Sharing out the kinetic energy in H₇⁶⁺ as a piece of the diamond lattice

Nuclei 1–7, each of charge 1, are fixed at (0,0,3), (0,2,1), (1,1,2), (1,3,0), (2,0,1), (2,2,3) and (3,3,2), in units of 1.2/√3. An electron in ℝ³, at distances r₁, …, r₇ from them, has H = −½Δ − 1/r₁ − … − 1/r₇ in atomic units. How well do fragments of fewer than 7 nuclei bound its ground energy E from below?

Bounds are rounded outwards (lower ones down, upper ones up). Gaps, and the percentages of them closed, come from the printed bounds.

The point group Cs makes the sites within {2,6} and {4,7} equivalent. The distances are
site | to 1 | to 2 | to 3 | to 4 | to 5 | to 6 | to 7
1 | 0 | 1.96 | 1.2 | 3.02 | 1.96 | 1.96 | 3.02
2 | 1.96 | 0 | 1.2 | 1.2 | 1.96 | 1.96 | 2.30
3 | 1.2 | 1.2 | 0 | 1.96 | 1.2 | 1.2 | 1.96
4 | 3.02 | 1.2 | 1.96 | 0 | 2.30 | 2.30 | 1.96
5 | 1.96 | 1.96 | 1.2 | 2.30 | 0 | 1.96 | 2.30

If H is an average of Hamiltonians with charges on fewer sites, E is at least the average of their ground energies, since H's ground state is a trial state for each of these fragments. If each fragment's weight is shared among its images under Cs, it's enough to match the total charges 1 on {1}, 2 on {2,6}, 1 on {3}, 2 on {4,7} and 1 on {5}. Single atoms do best with charge 7 each and the weights 1/7, 2/7, 1/7, 2/7 and 1/7, which gives E ≥ −24.5. For more sites, a search with linear programs picks weights, and charges in steps of 0.5. Beyond pairs it skips some sets of sites, favouring the most spread out. Pairs are certified in spheroidal coordinates, larger fragments by Birman–Schwinger.

With nearest-neighbour pairs:
−½Δ − 4/r₁ − 2/r₃ (sites 1.2 apart) ≥ −9.70, weight 1/4
−½Δ − 4/r₂ − 4/r₄ (sites 1.2 apart) ≥ −11.79, weight 1/2
−½Δ − 2/r₃ − 4/r₅ (sites 1.2 apart) ≥ −9.70, weight 1/4
The charges add up: (1/4)(4) = 1 on {1}; (1/2)(4) = 2 on {2,6}; (1/4)(2) + (1/4)(2) = 1 on {3}; (1/2)(4) = 2 on {4,7}; (1/4)(4) = 1 on {5}. So E ≥ −(1/4)(9.70) − (1/2)(11.79) − (1/4)(9.70) ≥ −10.75.

With all pairs:
−½Δ − 3.5/r₁ − 3.5/r₄ (sites 3.02 apart) ≥ −7.29, weight 2/7
−½Δ − 3.5/r₂ − 3.5/r₅ (sites 1.96 apart) ≥ −7.99, weight 2/7
−½Δ − 3.5/r₂ − 3.5/r₆ (sites 1.96 apart) ≥ −7.99, weight 1/7
−½Δ − 3.5/r₃ − 3.5/r₄ (sites 1.96 apart) ≥ −7.99, weight 2/7
The charges add up: (2/7)(3.5) = 1 on {1}; (2/7)(3.5) + (1/7)(7) = 2 on {2,6}; (2/7)(3.5) = 1 on {3}; (2/7)(3.5) + (2/7)(3.5) = 2 on {4,7}; (2/7)(3.5) = 1 on {5}. So E ≥ −(2/7)(7.29) − (2/7)(7.99) − (1/7)(7.99) − (2/7)(7.99) ≥ −7.79.

With triples:
−½Δ − 2.5/r₁ − 2.5/r₂ − 2.5/r₅ (sites 1.96, 1.96, 1.96 apart) ≥ −6.05, weight 4/15
−½Δ − 2.5/r₁ − 2.5/r₂ − 2.5/r₆ (sites 1.96, 1.96, 1.96 apart) ≥ −6.05, weight 2/15
−½Δ − 2/r₂ − 2/r₅ − 2/r₆ (sites 1.96, 1.96, 1.96 apart) ≥ −4.46, weight 1/6
−½Δ − 2/r₃ − 2/r₄ − 2/r₇ (sites 1.96, 1.96, 1.96 apart) ≥ −4.46, weight 1/6
−½Δ − 2.5/r₃ − 2.5/r₄ − 2.5/r₇ ≥ −6.05, weight 4/15
The charges add up: (4/15)(2.5) + (2/15)(2.5) = 1 on {1}; (4/15)(2.5) + (2/15)(5) + (1/6)(4) = 2 on {2,6}; (1/6)(2) + (4/15)(2.5) = 1 on {3}; (1/6)(4) + (4/15)(5) = 2 on {4,7}; (4/15)(2.5) + (1/6)(2) = 1 on {5}. So E ≥ −(4/15)(6.05) − (2/15)(6.05) − (1/6)(4.46) − (1/6)(4.46) − (4/15)(6.05) ≥ −5.52.

With quadruples:
−½Δ − 1/r₁ − 1.5/r₂ − 1.5/r₃ − 2/r₇ (sites 1.96, 1.2, 3.02, 1.2, 2.30, 1.96 apart) ≥ −4.34, weight 12/59
−½Δ − 1.5/r₁ − 2/r₂ − 2/r₅ − 2/r₆ (sites 1.96, 1.96, 1.96, 1.96, 1.96, 1.96 apart) ≥ −5.34, weight 18/59
−½Δ − 1/r₁ − 1.5/r₃ − 1.5/r₄ − 1.5/r₇ (sites 1.2, 3.02, 3.02, 1.96, 1.96, 1.96 apart) ≥ −3.57, weight 2/59
−½Δ − 1.5/r₁ − 2/r₃ − 2/r₄ − 2/r₇ ≥ −5.38, weight 12/59
−½Δ − 1.5/r₂ − 1.5/r₄ − 2/r₅ − 2/r₆ (sites 1.2, 1.96, 1.96, 2.30, 2.30, 1.96 apart) ≥ −4.92, weight 8/59
−½Δ − 2/r₃ − 2/r₄ − 1/r₅ − 2/r₇ (sites 1.96, 1.2, 1.96, 2.30, 1.96, 2.30 apart) ≥ −5.12, weight 7/59
The charges add up: (12/59)(1) + (18/59)(1.5) + (2/59)(1) + (12/59)(1.5) = 1 on {1}; (12/59)(1.5) + (18/59)(4) + (8/59)(3.5) = 2 on {2,6}; (12/59)(1.5) + (2/59)(1.5) + (12/59)(2) + (7/59)(2) = 1 on {3}; (12/59)(2) + (2/59)(3) + (12/59)(4) + (8/59)(1.5) + (7/59)(4) = 2 on {4,7}; (18/59)(2) + (8/59)(2) + (7/59)(1) = 1 on {5}. So E ≥ −(12/59)(4.34) − (18/59)(5.34) − (2/59)(3.57) − (12/59)(5.38) − (8/59)(4.92) − (7/59)(5.12) ≥ −5.01.

All 7 nuclei together, with 9 Sturmian shells each, give −4.6618 ≤ E ≤ −4.6524 in 1.5 s. Gaps are measured from −4.6524.
fragments | site sets tried | lower | gap/(−E) | previous gap closed | added time
atoms | 5 | −24.5 | 427% | – | –
nearest-neighbour pairs | 4 | −10.75 | 131% | 69% | 0.4 s
all pairs | 13 | −7.79 | 67% | 49% | 0.3 s
triples | 12 | −5.52 | 19% | 72% | 5.9 s
quadruples | 9 | −5.01 | 7.7% | 59% | 35 s

By weight, the chosen pairs are 2.26 apart, against 1.91 over all 21 pairs. Searching again without one pair and its equivalents takes −7.79 to −8.15 for {3,4}, −7.91 for {1,4}, −7.85 for {2,5} and −7.85 for {2,6}. The pair bound lets each fragment choose its own state, with these uncertified moments:
state | ⟨−½Δ⟩ | ⟨1/r⟩ at 1 | ⟨1/r⟩ at 2,6 | ⟨1/r⟩ at 3 | ⟨1/r⟩ at 4,7 | ⟨1/r⟩ at 5
{1,4}, charges 3.5, 3.5 | 6.10 | 1.91 | – | – | 1.91 | –
{2,5}, charges 3.5, 3.5 | 5.80 | – | 1.97 | – | – | 1.97
{2,6}, charges 3.5, 3.5 | 5.80 | – | 1.97 | – | – | –
{3,4}, charges 3.5, 3.5 | 5.80 | – | – | 1.97 | 1.97 | –
all 7 | 1.1 | 0.680 | 0.882 | 1.33 | 0.599 | 0.765
On average they pay 5.89 of kinetic energy for 13.7 of attraction, where the real state pays 1.1 for 5.8.

The nuclei repel by at least 11.99, so the −10.75 from nearest-neighbour pairs, unlike the atoms' bound, puts this geometry above −0.5, the energy of hydrogen and 6 distant bare nuclei.